Jaynes–Cummings–Hubbard model on the square lattice at filling 1/2

Each site of the infinite square lattice holds any number of photons a, and one two-level atom with lowering operator σ, so that n = a†a + σ†σ counts excitations. A site has 4 neighbours.
H = −Σ_⟨ij⟩ K_ij + Σ u_i, with K_ij = a_i†a_j + h.c. and u = −20(a†σ + σ†a).
Bound e, the lowest energy per site at mean density ⟨n⟩ = 1/2.

Bounds and percentage ranges are rounded outwards (lower ends down, upper ends up), and the tail's coefficients down. Gaps and other percentages come from the printed numbers.

Anderson's bound writes H as a sum of overlapping cluster Hamiltonians h, each at least its lowest level. A chemical potential handles the density: replacing u by v = u + 20n shifts e by 10. Each h conserves N = Σ n, so small N can be diagonalized (levels at or near the minimum are rounded down, to certified floors). For the tail of large N, h is bounded by a sum of one-site floors, since ±K_ij ≤ n_i + n_j, and a tangent to the lower polariton, −20√n, gives u ≥ −45/4 − (80/9)n.
A bond has h = −K₁₂ + ¼(v₁ + v₂). On |σ, σ⟩, |a, σ⟩, |a, a⟩, |aσ, 0⟩, |a², 0⟩ (symmetrized) it is [10, −5√2, 0, 0, 0; −5√2, 10, −5√2, −1, 0; 0, −5√2, 10, 0, −2; 0, −1, 0, 10, −5√2; 0, 0, −2, −5√2, 10]. For N = 0…3 the lowest levels are 0, −0.525, −0.448, 1.201. For whole n the floor is (16/9)n − 2.8125 ≥ 1.7n − 2.8125 on each end, so h ≥ 1.7N − 5.625, which is at least 1.175 from N = 4 on. So e ≥ −10 + 2 × (−0.525) ≥ −11.050.

For the star of bonds around a site, let h be 0.51u + 10.5n at the centre, plus the mean of 0.49u + 10.18n − 2K over its 4 neighbours. For N = 0…5 the lowest levels are 0, −0.34, −0.4492, −0.438, −0.305, 0.05, and none is below 1.056 from there to N = 11. For whole n the floor is (119/30)n − 5.7375 ≥ 0.92n − 5.7375 on the centre and 0.95611n − 1.3782 ≥ 0.92n − 1.3782 on each of 4 tips, so h ≥ 0.92N − 11.2503, which is at least −0.2103 from N = 12 on. The stars add up to H with u replaced by u + 20.68n, so e ≥ −10.34 − 0.4492 ≥ −10.790.

Trial states bound e from above. The best Gutzwiller product of one-site states that was found has probabilities P(0), P(1), … ≈ 0.513, 0.474, 0.013, <0.001, … with |⟨a⟩| = 0.46 and |⟨σ⟩| = 0.38. From its unrounded amplitudes, on-site energy −9.8237 and hopping −0.8376 give e ≤ −10.661. Products of clusters of 2 sites, holding 1/4 of the bonds, give −10.670. Those of 4 sites, holding 1/2 of the bonds, give −10.680.

In the table, a cluster's bonds first have equal weights within a class, each with its share of its ends. Then each u, n and bond gets its own weight. The chemical potential is optimized for every entry. Sectors up to the listed N are certified one by one, on symmetric states, which hold the lowest level by Perron–Frobenius. Gaps from the reweighted bounds to −10.680 are relative to T = 0.847, the size of the hopping energy in the cluster product.
clusters | sites | N ≤ | states in the largest sector | e ≥ (equal) | e ≥ (reweighted) | gap | seconds
bonds | 2 | 18 | 37 | −11.050 | −11.050 | 44% | 0.07
pairs of adjacent bonds | 3 | 7 | 106 | −10.852 | −10.851 | 20% | 0.2
4-rings | 4 | 8 | 215 | −10.846 | −10.846 | 20% | 0.1
stars | 5 | 12 | 1868 | −10.783 | −10.783 | 12% | 0.9
two 4-rings on one bond | 6 | 15 | 106348 | −10.795 | −10.786 | 13% | 25

For the stars, leaving the weights of n or of u unoptimized gives −10.783 or −10.783. With all weights free, also making equivalent sites agree on every P(n) up to n = 4 adds nothing visible. At the reweighted optimum (−10.783) the 5-site cluster has N = 2 and 3 with weights 0.50 and 0.50, and P(n) ≈ 0.510, 0.480, 0.010, <0.001, … on a site of degree 4, against 0.512, 0.476, 0.012, <0.001, … in the cluster product. Thus −10.783 ≤ e ≤ −10.680, and the Gutzwiller bound is too high by 2.2% to 15% of T.

With the hopping scaled by s, using reweighted stars:
s | e ≥ | Gutzwiller e ≤
1/4 | −10.165 | −10.134
1/2 | −10.352 | −10.287
3/4 | −10.558 | −10.463
5/4 | −11.024 | −10.881
3/2 | −11.280 | −11.122
2 | −11.832 | −11.657
As e is concave in s, the true hopping energy at s = 1 is at least (−11.832 + 10.68)/1 = −1.152 and at most (−10.68 + 10.165)/0.75 < −0.686.